Spin-3/2 Ising model on the centred rectangular lattice, with J₁, J₂, J₃ and D

The infinite centred rectangular lattice consists of the integer points (x, y) with x + y even, with metric R² = x² + 2y². Each site has a doubled spin S = ±1 or ±3, and H = Σ J SᵢSⱼ + Σ D Sᵢ², counting each pair once, with couplings labelled by symmetry class.

class | R² | example | pairs per site
1 | 3 | (0,0) to (1,1) | 2
2 | 4 | (0,0) to (2,0) | 1
3 | 8 | (0,0) to (0,2) | 1

Bound the ground-state energy per site, E₀, for (J₁, J₂, J₃, D) = (4, 1, 4, −1), (3, 1, 1, 4), (6, 1, 4, 7), (20, 12, 11, 25), (20, 21, −6, −2), (10, 9, −5, 12) and (12, 9, 2, 13).

With spatial averages Q = ⟨S²⟩ and C = ⟨SᵢSⱼ⟩, the energy per site is E = 2J₁C₁ + J₂C₂ + J₃C₃ + DQ. An inequality that holds in every state of a small cluster can be averaged over all the cluster's symmetry images. That makes it a linear constraint on these moments in any configuration, periodic or not. Below, a, b, c, … are the values on a cluster's sites, in order, and brackets give the classes of their pairs. Each step adds a constraint that the last optimum violates, and minimizes E again. The steps were picked from a wider search, with the final certificate known.

For (4, 1, 4, −1), E = −Q + 8C₁ + C₂ + 4C₃. Term by term, E ≥ −126 at the moments (Q, C₁, C₂, C₃) = (9, −9, −9, −9).
On the triangle a (0,0), b (1,1), c (0,2) [ab, bc in class 1; ac in 3], ⟨(a+b+c)²⟩ = 3Q + 4C₁ + 2C₃ ≥ 1, as the sum is odd, so L₁ = −1 + 3Q + 4C₁ + 2C₃ ≥ 0. It was −28 at the last optimum; now linear programming gives E ≥ −70 at (9, −9, −9, 5).
On the triangle a (0,0), b (2,0), c (1,1) [ac, bc in 1; ab in 2], (2a+2b+c)² ≥ 1 gives L₂ = −1 + 9Q + 8C₁ + 8C₂ ≥ 0. It was −64; now E ≥ −69 at (9, −2, −8, −9).
On the sites of L₁, (2a+b+2c)² ≥ 1 gives L₃ = −1 + 9Q + 8C₁ + 8C₃ ≥ 0. It was −8; now E ≥ −68 at (9, −3, −7, −7).
On the sites of L₁, ab + ac + bc ≥ −9 in all 4³ states, so L₄ = 9 + 2C₁ + C₃ ≥ 0. It was −4; now E ≥ −54 at (9, −1, −9, −7).
The certificate is E + 54 = 4L₄ + (9 − Q) + (9 + C₂), in which no term is negative. From above, a search of periodic cells suggests S = −3 where x − y ≡ 0 mod 4; otherwise S = +3 (2-site cell). Per cell SᵢSⱼ sums to 0 over 4, −18 over 2 and −18 over 2 pairs, and the moments are (9, 0, −9, −9), so E₀ = −54.
Relative to the ordering energy (a uniformly random configuration’s energy minus this one’s), −5 + 54 = 49, the gap went 147%, 33%, 31%, 29%, 0, and dropping one constraint reopens it to 29% (L₄). The simpler choice of S = +1 everywhere has moments (1, 1, 1, 1), so the certificate's nonzero terms are L₄ = 12, 9 − Q = 8 and 9 + C₂ = 10, and it lies 4·12 + 8 + 10 = 66 above the lower bound.

For (3, 1, 1, 4), E = 4Q + 6C₁ + C₂ + C₃. With L₁ to L₄, E ≥ −53/3 at (19/3, −9, 2, 9).
On (0,0), (1,1) [in class 1], ⟨(a+b)²⟩ = 2Q + 2C₁, so L₅ = Q + C₁ ≥ 0. It was −8/3; now E ≥ −10 at (9, −9, −1, 9).
On the sites of L₂, (2a+2b+3c)² ≥ 1 gives L₆ = −1 + 17Q + 24C₁ + 8C₂ ≥ 0. It was −72; now E ≥ −10/3 at (19/3, −19/3, 17/3, 11/3).
On the sites of L₁, (2a+3b+2c)² ≥ 1 gives L₇ = −1 + 17Q + 24C₁ + 8C₃ ≥ 0. It was −16; now E ≥ −16/9 at (73/9, −73/9, 65/9, 65/9).
On the sites of L₂, 3a² + 3b² + 9c² + 8ab + 12ac + 12bc ≥ −9 in all 4³ states, so L₈ = 9 + 15Q + 24C₁ + 8C₂ ≥ 0. It was −56/9; now E ≥ −1 at (5, −5, 9/2, 9/2).
On the rhombus a (1,−1), b (0,0), c (2,0), d (1,1) [ab, ac, bd, cd in 1; bc in 2; ad in 3], ⟨(a+b+c+d)²⟩ = 4Q + 8C₁ + 2C₂ + 2C₃, so L₉ = 2Q + 4C₁ + C₂ + C₃ ≥ 0. It was −1; now E ≥ 0 at (1, −1, 1, 1).
The certificate is E = 2L₅ + L₉. Take S = −3 where x ≡ 0 mod 2; otherwise S = +3 (2-site cell). Per cell SᵢSⱼ sums to −36 over 4, 18 over 2 and 18 over 2 pairs, and the moments are (9, −9, 9, 9), so E₀ = 0.
Relative to the ordering energy, 20, the gap went 88%, 50%, 17%, 8.9%, 5.0%, 0, and dropping one constraint reopens it to 5.0% (L₅) or 5.0% (L₉). The simpler choice of S = +1 everywhere has moments (1, 1, 1, 1), so the certificate's nonzero terms are L₅ = 2 and L₉ = 8, and it lies 2·2 + 8 = 12 above the lower bound.

For (6, 1, 4, 7), E = 7Q + 12C₁ + C₂ + 4C₃. With L₁ to L₉, E ≥ −4 at (19/3, −13/3, 5, −1/3).
On the sites of L₁, 3a² + 9b² + 3c² + 12ab + 8ac + 12bc ≥ −9 in all 4³ states, so L₁₀ = 9 + 15Q + 24C₁ + 8C₃ ≥ 0. It was −8/3; now E ≥ −10/3 at (19/3, −4, 13/3, −1).
On the sites of L₉, ⟨(2a+b+2c+2d)²⟩ = 13Q + 24C₁ + 4C₂ + 8C₃ ≥ 1, so L₁₁ = −1 + 13Q + 24C₁ + 4C₂ + 8C₃ ≥ 0. It was −16/3; now E ≥ −2 at (5, −9/2, 5, 3).
The certificate is E + 2 = (1/4)L₁₀ + (1/4)L₁₁. Take S = −3 where y ≡ 0, 3 mod 8; S = +3 for 4, 7; S = −1 for 5, 6; otherwise S = +1 (8-site cell). Per cell SᵢSⱼ sums to −56 over 16, 40 over 8 and 0 over 8 pairs, and the moments are (5, −7/2, 5, 0), so E₀ = −2.
Relative to the ordering energy, 35 + 2 = 37, the gap went 5.4%, 3.6%, 0, and dropping one constraint reopens it to 3.2% (L₁₀) or 3.6% (L₁₁). The simpler choice of S = −3 where x ≡ 0 mod 2; otherwise S = +3 (2-site cell) has moments (9, −9, 9, 9), so the certificate's nonzero term is L₁₁ = 8, and it lies (1/4)·8 = 2 above the lower bound.

For (20, 12, 11, 25), E = 25Q + 40C₁ + 12C₂ + 11C₃. With L₁ to L₁₁, E ≥ 2 at (1, 0, −1, −1).
The certificate is E − 2 = (7/16)L₂ + (5/16)L₃ + (17/2)L₉ + (5/4)(−1 + Q). Take S = −1 where x − y ≡ 0 mod 4; otherwise S = +1 (2-site cell). Per cell SᵢSⱼ sums to 0 over 4, −2 over 2 and −2 over 2 pairs, which matches the optimum, so E₀ = 2.
Relative to the ordering energy, 125 − 2 = 123, dropping one constraint reopens the gap to 15% (L₂) or 2.8% (L₉). Dropping just L₃ costs nothing. For general couplings the multipliers are (3J₂ + J₃ − 2J₁)/16 on L₂, (J₂ + 3J₃ − 2J₁)/16 on L₃, (2J₁ − J₂ − J₃)/2 on L₉ and (J₁ − 5J₂ − 5J₃ + 4D)/4 on (−1 + Q). Varying J₂ alone, the proof holds for 29/3 ≤ J₂ ≤ 13.

For (20, 21, −6, −2), E = −2Q + 40C₁ + 21C₂ − 6C₃. With L₁ to L₁₁, E ≥ −358 at (9, −4, −6, 9).
On the sites of L₂, (a+b+c)² ≥ 1 gives L₁₂ = −1 + 3Q + 4C₁ + 2C₂ ≥ 0. It was −2; now E ≥ −339 at (9, −3, −7, 9).
On the sites of L₂, ab + ac + bc ≥ −9 in all 4³ states, so L₁₃ = 9 + 2C₁ + C₂ ≥ 0. It was −4; now E ≥ −261 at (9, 0, −9, 9).
The certificate is E + 261 = 20L₁₃ + 2(9 − Q) + (9 + C₂) + 6(9 − C₃). Take S = −3 where x ≡ 0, 1 mod 4; otherwise S = +3 (4-site cell). Per cell SᵢSⱼ sums to 0 over 8, −36 over 4 and 36 over 4 pairs, which matches the optimum, so E₀ = −261.
Relative to the ordering energy, −10 + 261 = 251, the gap went 39%, 31%, 0, and dropping one constraint reopens it to 31% (L₁₃). As C₁ = (1/2)L₁₃ − (1/2)(9 + C₂), any configuration within ε of E₀ has −(1/2)ε ≤ C₁ ≤ (1/40)ε.

For (10, 9, −5, 12), E = 12Q + 20C₁ + 9C₂ − 5C₃. With L₁ to L₁₃, E ≥ −58 at (19/3, −4, −1, 9).
On (0,0), (0,2) [in class 3], ⟨(a−b)²⟩ = 2Q − 2C₃, so L₁₄ = Q − C₃ ≥ 0. It was −8/3; now E ≥ −134/3 at (19/3, −4, −1, 19/3).
On a (−2,0), b (0,0), c (2,0), d (4,0), e (−1,1), f (1,1), g (3,1), add these lines, whose means follow the arrows:
  9(b² + c² + e² + f² + g²) + 3(a² + d²) → 51Q
  18(be + bf + cf + cg) + 12(ae + dg) → 96C₁
  8(ab + bc + cd) + 6(ef + fg) → 36C₂
Over 4⁷ states the least sum is −81, so L₁₅ = 27 + 17Q + 32C₁ + 12C₂ ≥ 0. It was −16/3; now E ≥ −130/3 at (19/3, −10/3, −7/3, 19/3).
The certificate is E + 130/3 = (11/12)L₁₂ + (25/6)L₁₃ + 5L₁₄ + (1/4)L₁₅. Take S = −3 where x ≡ 0 mod 3; S = +3 for 1; otherwise S = −1 (3-site cell). Per cell SᵢSⱼ sums to −18 over 6, −9 over 3 and 19 over 3 pairs, and the moments are (19/3, −3, −3, 19/3), so −130/3 ≤ E₀ ≤ −128/3. The gap, (1/4)·(8/3) = 2/3, comes from L₁₅ = 8/3. The search did not close it.
Relative to the ordering energy, 60 + 128/3 = 308/3, the gap went 15%, 1.9%, 0.65%, and dropping one constraint widens it to 1.7% (L₁₂), 17% (L₁₃), 14% (L₁₄) or 1.9% (L₁₅). The simpler choice of S = −3 where x ≡ 0 mod 2; otherwise S = +3 (2-site cell) has moments (9, −9, 9, 9), so the certificate's nonzero term is L₁₂ = 8, and it lies (11/12)·8 = 22/3 above the lower bound.

For (12, 9, 2, 13), E = 13Q + 24C₁ + 9C₂ + 2C₃. With L₁ to L₁₅, E ≥ −38/3 at (19/3, −10/3, −7/3, 3).
On the rhombus a (1,−1), b (0,0), c (2,0), d (1,1), add:
  3(b² + c²) + 2(a² + d²) → 10Q
  5(ab + ac + bd + cd) → 20C₁
  6bc → 6C₂
  4ad → 4C₃
Over 4⁴ states the least sum is 0, so L₁₆ = 5Q + 10C₁ + 3C₂ + 2C₃ ≥ 0. It was −8/3; now E ≥ −10 at (19/3, −10/3, −7/3, 13/3).
On a (0,0), b (2,0), c (−1,1), d (1,1), e (3,1), f (0,2), g (2,2), add:
  18d² + 3(a² + b² + c² + e² + f² + g²) → 36Q
  18(ad + bd + df + dg) + 8(ac + be + cf + eg) → 104C₁
  12(cd + de) + 8(ab + fg) → 40C₂
  6(af + bg) → 12C₃
Over 4⁷ states the least sum is −144, so L₁₇ = 36 + 9Q + 26C₁ + 10C₂ + 3C₃ ≥ 0. It was −4; now E ≥ −86/9 at (155/27, −92/27, −35/27, 125/27).
On a cluster of 6 sites, optimized weights (not listed), checked on all 4⁶ states, give L₁₈ = 11 + 111Q + 196C₁ + 74C₂ + 24C₃ ≥ 0. It was −40/9; now E ≥ −1376/149 at (2615/447, −1607/447, −425/447, 2135/447).
The certificate is E + 1376/149 = (1/4)L₁₅ + (19/298)L₁₆ + (7/149)L₁₇ + (43/596)L₁₈. Take S = −3 where x ≡ 0, 3 mod 8; S = +3 for 4, 7; S = −1 for 5, 6; otherwise S = +1 (8-site cell). Per cell SᵢSⱼ sums to −56 over 16, 0 over 8 and 40 over 8 pairs, and the moments are (5, −7/2, 0, 5), so −1376/149 ≤ E₀ ≤ −9. The gap, (7/149)·5 = 35/149, comes from L₁₇ = 5. The search did not close it.
Relative to the ordering energy, 65 + 9 = 74, the gap went 5.0%, 1.4%, 0.75%, 0.32%, and dropping one constraint widens it to 1.4% (L₁₅), 0.47% (L₁₆), 0.56% (L₁₇) or 0.75% (L₁₈). The simpler choice of S = −3 where x ≡ 0 mod 3; S = +3 for 1; otherwise S = −1 (3-site cell) has moments (19/3, −3, −3, 19/3), so the certificate's nonzero terms are L₁₅ = 8/3, L₁₆ = 16/3, L₁₇ = 4 and L₁₈ = 56, and it lies (1/4)·(8/3) + (19/298)·(16/3) + (7/149)·4 + (43/596)·56 = 780/149 above the lower bound.

The searches whose results were kept took 1 s.